One electron on the bare nuclei of CH₂Cl₂O (SMILES OC(Cl)Cl)

The 6 nuclei of CH₂Cl₂O are fixed by this idealized Z-matrix, in bohr and degrees:
O1
C2 O1 2.65
Cl3 C2 3.35 O1 108
Cl4 C2 3.35 O1 108 Cl3 −120
H5 O1 1.85 C2 104 Cl3 60
H6 C2 2.05 O1 110 H5 180
One nonrelativistic electron in ℝ³ has H = −½Δ − Σ Zᵢ/rᵢ in atomic units. We enclose the deepest levels of this ion, CH₂Cl₂O⁴⁹⁺.

Bounds are rounded outwards (lower ones down, upper ones up). Percentages come from the printed numbers.

Near a nucleus Z, the other 5 attract by Φ + U₁ + U₂ + …, where the multipole Uₗ has the angular mean square (Mₗrˡ)²/(2l+1), so M₁ is the field. Its 1s level should be near e = −Z²/2 − Φ. Distances are shown rounded, but all sums use them unrounded.
Cl3 and Cl4: Φ = 8/4.87 + 6/3.35 + 17/5.52 + 1/4.97 + 1/4.48 ≈ 6.938, so e ≈ −151.438. The fields at Cl3, 0.56 from Cl4, 0.53 from C2, 0.34 from O1, 0.050 from H6 and 1 more, combine to M₁ = 1.38; M₂ = 0.273 and M₃ = 0.058.

Cutting space into disjoint balls and their exterior, with Neumann conditions, lowers every level. For a nucleus alone in a ball of radius d, the slopes of hydrogen's regular s and p solutions at Zd give floors, in units of Z²: Cl (d = 0.9) has its first two levels above −0.501×289 and −0.126×289; O (d = 0.6) has no level under −0.509×64; C (d = 0.7) has no level under −0.522×36; H (d = 0.5) has no level under −3.056. In Cl3's ball the others attract by at most Σ Z/(distance − 0.9) ≈ 8/3.97 + 6/2.45 + 17/4.62 + 1/4.07 + 1/3.58, which rounds up to 8.7. The exterior's potential is harmonic, so it is lowest on some ball's surface. For each ball, here are that attraction, the floors under its first two levels, and the floor under the potential on its surface.
ball | others | first | second | surface
O1 | 12.0 | −44.6 | – | −25.4
C2 | 18.1 | −36.9 | – | −26.7
Cl3, Cl4 | 8.7 | −153.5 | −45.2 | −27.6
H5 (the worst H) | 15.7 | −18.8 | – | −17.7
So at most 2 levels lie under ρ = −45.2, set by Cl3's second level, and the ground energy is at least −153.5, against −1250 for the united atom. The balls tried give no ρ a full hartree above the 1s levels of C and O, so those aren't enclosed.

With that count, Temple's lower bound lies about σ²/(−45.2 − e) under the energy of a trial function with variance σ². A plain 1s has σ² ≈ M₁²/Z² + 9M₂²/2Z⁴ + 45M₃²/Z⁶. The factor 1 + Σ Uₗ(1/(lZ²) + r/((l+1)Z)), over l ≤ L, cancels those multipoles and gains about 9M₁²/4Z⁴ + 15M₂²/2Z⁶ + 525M₃²/8Z⁸.
Cl3 and Cl4: σ² ≈ 1.38²/289 + 0.273²/18560 + 0.058²/536390 ≈ 0.0066, and with every remainder bounded it is at most 0.0067, costing 0.0067/106 = 6.3×10⁻⁵. Polarizing gains 5.1×10⁻⁵ + 2.3×10⁻⁸ + 3.2×10⁻¹¹, and leaves σ² ≤ 4.5×10⁻⁶, 2.7×10⁻⁸, 2.0×10⁻⁸ for L = 1, 2, 3.

Lehmann's method treats the 2 functions together: if (H−λ)(H−ρ) is negative on the span of m of them, m levels lie between λ and ρ. Terms between sites are bounded by Cauchy–Schwarz. This and Ritz's upper bounds take 0.2 s of interval arithmetic. The table has each level's enclosure without polarization, its widths before rounding as L grows, and the best enclosure.
level | near | L=0 | widths at L=1, 2, 3 | best | width/Φ
1 | Cl3/Cl4 | [−151.437986, −151.437923] | 4×10⁻⁸, 2×10⁻¹⁰, 2×10⁻¹⁰ | [−151.437974895, −151.437974894] | 1×10⁻⁸%
2 | Cl3/Cl4 | [−151.437986, −151.437923] | 4×10⁻⁸, 2×10⁻¹⁰, 2×10⁻¹⁰ | [−151.437974895, −151.437974894] | 1×10⁻⁸%

Cl3 and Cl4, 5.52 apart, have an element of H − e of at most 6×10⁻¹⁷ between their functions. Levels 1 and 2 aren't resolved, and differ by at most 1.0×10⁻⁹. The balls' −153.5 was 1.4% too low.